Testing six moments of three qubits

X, Y, Z are Pauli matrices. Does any state have these means?
  (a) ⟨X₂⟩ = −0.1, ⟨X₁Z₂⟩ = −1, ⟨Y₁Y₂⟩ = −0.5, ⟨Z₁X₂⟩ = 0.5, ⟨Z₁X₃⟩ = 0.1, ⟨Z₁X₂X₃⟩ = 0.7
  (b) ⟨X₂⟩ = 0.2, ⟨X₁Z₂⟩ = −0.5, ⟨Y₁Y₂⟩ = −0.1, ⟨Z₁X₂⟩ = −0.4, ⟨Z₁X₃⟩ = 0.8, ⟨Z₁X₂X₃⟩ = −0.2
  (c) ⟨X₂⟩ = −1, ⟨X₁Z₂⟩ = −0.3, ⟨Y₁Y₂⟩ = 0, ⟨Z₁X₂⟩ = 0.3, ⟨Z₁X₃⟩ = −0.9, ⟨Z₁X₂X₃⟩ = 0.9
  (d) ⟨X₂⟩ = −0.8, ⟨X₁Z₂⟩ = −0.2, ⟨Y₁Y₂⟩ = 0, ⟨Z₁X₂⟩ = −0.4, ⟨Z₁X₃⟩ = −0.4, ⟨Z₁X₂X₃⟩ = 1

(a) For A = x₁·Z₁ + x₂·Z₁X₂ + x₃·iY₁Z₂ + x₄·iX₁Y₂ + x₅·X₃ with real x, every state has ⟨A†A⟩ = xᵀMx ≥ 0. Here Mᵢⱼ is the real part of ⟨Oᵢ†Oⱼ⟩, for the operators O in A:
  M₁₁ = 1; M₁₂ = ⟨X₂⟩; M₁₃ = ⟨X₁Z₂⟩; M₁₄ = −⟨Y₁Y₂⟩; M₁₅ = ⟨Z₁X₃⟩
  M₂₂ = 1; M₂₃ = 0; M₂₄ = 0; M₂₅ = ⟨Z₁X₂X₃⟩
  M₃₃ = 1; M₃₄ = −⟨Z₁X₂⟩; M₃₅ = 0
  M₄₄ = 1; M₄₅ = 0
  M₅₅ = 1
With the given numbers, M = [[1, −0.1, −1, 0.5, 0.1], [−0.1, 1, 0, 0, 0.7], [−1, 0, 1, −0.5, 0], [0.5, 0, −0.5, 1, 0], [0.1, 0.7, 0, 0, 1]]. No principal 2 × 2 minor is negative. Completing squares,
  10xᵀMx = (5/2)(−2x₁ + 2x₃ − x₄)² + (15/2)x₄² + (1/10)(−x₁ + 10x₂ + 7x₅)² + (17/30)(x₁ + 3x₅)² − (2/3)x₁².

The squared forms are independent, so a negative coefficient makes xᵀMx negative for some x, and no state has these means. For example, A = 2Z₁ + Z₁X₂ + 2iY₁Z₂ − X₃ demands 10 + 4⟨X₂⟩ + 8⟨X₁Z₂⟩ − 4⟨Z₁X₃⟩ − 2⟨Z₁X₂X₃⟩ ≥ 0, but 10 + 4·(−0.1) + 8·(−1) − 4·0.1 − 2·0.7 = −0.2.

(b) With the given numbers, M = [[1, 0.2, −0.5, 0.1, 0.8], [0.2, 1, 0, 0, −0.2], [−0.5, 0, 1, 0.4, 0], [0.1, 0, 0.4, 1, 0], [0.8, −0.2, 0, 0, 1]]. Completing squares,
  10xᵀMx = (2/5)(x₁ + 5x₂ − x₅)² + (3/20)(7x₁ + 8x₅)² + (1/36)(9x₁ − 20x₃ + 4x₄)² + (2/387)(28x₃ + 43x₄)² − (222/43)x₃².

No state has these means: A = 2Z₁ − Z₁X₂ + iY₁Z₂ − iX₁Y₂ − 2X₃ demands 11 − 4⟨X₂⟩ + 4⟨X₁Z₂⟩ + 4⟨Y₁Y₂⟩ − 8⟨Z₁X₃⟩ + 4⟨Z₁X₂X₃⟩ + 2⟨Z₁X₂⟩ ≥ 0, but 11 − 4·0.2 + 4·(−0.5) + 4·(−0.1) − 8·0.8 + 4·(−0.2) + 2·(−0.4) = −0.2.

(c) With the given numbers, M = [[1, −1, −0.3, 0, −0.9], [−1, 1, 0, 0, 0.9], [−0.3, 0, 1, −0.3, 0], [0, 0, −0.3, 1, 0], [−0.9, 0.9, 0, 0, 1]]. Completing squares,
  10xᵀMx = (1/10)(−3x₃ + 10x₄)² + (1/910)(−30x₁ + 91x₃)² + (1/10)(−10x₁ + 10x₂ + 9x₅)² + (19/10)x₅² − (90/91)x₁².

No state has these means: A = 2Z₁ + 2Z₁X₂ + iY₁Z₂ demands 9 + 8⟨X₂⟩ + 4⟨X₁Z₂⟩ ≥ 0, but 9 + 8·(−1) + 4·(−0.3) = −0.2.

(d) With the given numbers, M = [[1, −0.8, −0.2, 0, −0.4], [−0.8, 1, 0, 0, 1], [−0.2, 0, 1, 0.4, 0], [0, 0, 0.4, 1, 0], [−0.4, 1, 0, 0, 1]]. Completing squares,
  5xᵀMx = (1/5)(2x₃ + 5x₄)² + (1/105)(−5x₁ + 21x₃)² + (1/5)(−4x₁ + 5x₂ + 5x₅)² + (1/4305)(82x₁ + 105x₅)² − (105/41)x₅².

No state has these means: A = Z₁ + 2Z₁X₂ − X₃ demands 6 + 4⟨X₂⟩ − 2⟨Z₁X₃⟩ − 4⟨Z₁X₂X₃⟩ ≥ 0, but 6 + 4·(−0.8) − 2·(−0.4) − 4 = −0.4.